Ground-state energy of soft matter on a line with the contact repulsion max(0, 1 − r/2.7)³

Identical classical particles lie on a line at mean density 1, with the pair energy v(r) = max(0, 1 − r/2.7)³. They may coincide. Bound e₀, the infimum of the energy per particle e over all periodic configurations, with any cell and any number of particles in it.

Bounds are rounded outwards (lower ones down, upper ones up) after allowing for numerical error, which can move even a round value. Unless stated otherwise, gaps come from the printed bounds, and shares of the gap are rounded so that they add up.

Poisson summation gives, for any smooth and rapidly falling radial h,
e = [ĥ(0) − h(0)]/2 + ½ Σ n (v − h)(r) + ½ Σ m ĥ(k),
where n is the mean number of partners at distance r, m ≥ 0 is the Bragg intensity at |k| > 0 (1 for each reciprocal vector of a lattice), and transforms use exp(−2πik·x). The first term is Cohn and Kumar's bound if h ≤ v and ĥ ≥ 0. Numerically v̂(0) = 1.350, and v̂ stays above −10⁻⁵ up to k = 4.

The best trial crystal from a wider scan, and four of its rivals, with each pair on a site costing v(0) = 1. Both v and e use the unrounded r, and e covers all shells, with the tail bounded.
crystal | per site | first three r (n) on other sites | v(r) | e, at most
evenly spaced | 1 | 1 (2), 2 (2), 3 (2) | 0.250, 0.0174, 0 | 0.2670324646
evenly spaced | 2 | 2 (4), 4 (4), 6 (4) | 0.0174, 0, 0 | 0.535
evenly spaced | 3 | 3 (6), 6 (6), 9 (6) | 0, 0, 0 | 1.001
evenly spaced | 4 | 4 (8), 8 (8), 12 (8) | 0, 0, 0 | 1.51
evenly spaced | 5 | 5 (10), 10 (10), 15 (10) | 0, 0, 0 | 2.01
Here v is convex, so Jensen's inequality for the j-th neighbours, whose mean distance is j, already proves even spacing optimal. What follows shows how well the Fourier method recovers that.

A certificate of degree 3. With x = 0.5πr² and y = πk²/0.5, the transform takes x, x², x³ times e⁻ˣ to 0.5 − y, 0.75 − 3y + y², 1.875 − 11.25y + 7.5y² − y³ times 0.5^(−1/2) e⁻ʸ. So
h = (0.601 + 0.228x + 0.118x² − 0.0132x³) e⁻ˣ has
ĥ = 0.5^(−1/2) (0.77875 − 0.4335y + 0.019y² + 0.0132y³) e⁻ʸ.
Interval arithmetic proves h ≤ v and ĥ ≥ 0. It's nearly tight at r = 0.97 (v = 0.2631, h = 0.2630), r = 2.66 (v = 3.252×10⁻⁶, h = −6.128×10⁻⁶) and k = 0.67 (ĥ = 0.00029). With ĥ(0) = 1.1013 it gives e₀ ≥ 0.250.

Higher degrees, verified in the same way, with the best of five widths. Gaps are relative to the upper bound. The shells (uncertified) are the first with a weight over 0.001 in the relaxed optimum, the cheapest n, m ≥ 0 that obey Poisson's formula to that degree. No configuration need have them.
degree | x/πr² | r (n) | k (m) | lower bound | gap | seconds (for that width)
3 | 0.5 | 0.966 (1.89), 2.658 (70.6) | 0.674 (0.29) | 0.2505 | 6.2% | 0.05
7 | 0.5 | 0.997 (1.98), 1.888 (1.18), 2.265 (1.23) | 0.994 (1.93), 1.751 (10.4) | 0.266772 | 0.098% | 0.06
15 | 0.5 | 1 (2), 2 (2), 3 (2) | 1 (2), 2 (2) | 0.2670324625 | 7.9×10⁻⁷% | 0.1
So 0.2670324625 ≤ e₀ ≤ 0.2670324646.

The gap, from unrounded values, shell by shell in the best trial state:
shell | n or m | share of gap
r = 1 | 2 | 13.6%
r = 2 | 2 | 16.2%
r = 3 | 2 | 15.7%
k = 1 | 2 | 22.3%
k = 2 | 2 | 18.7%
k = 3 | 2 | under 0.1%
Farther shells supply 13.5%.

The last h also proves e₀ ≥ 0.5898456156ρ − 0.3228131531 at every density ρ.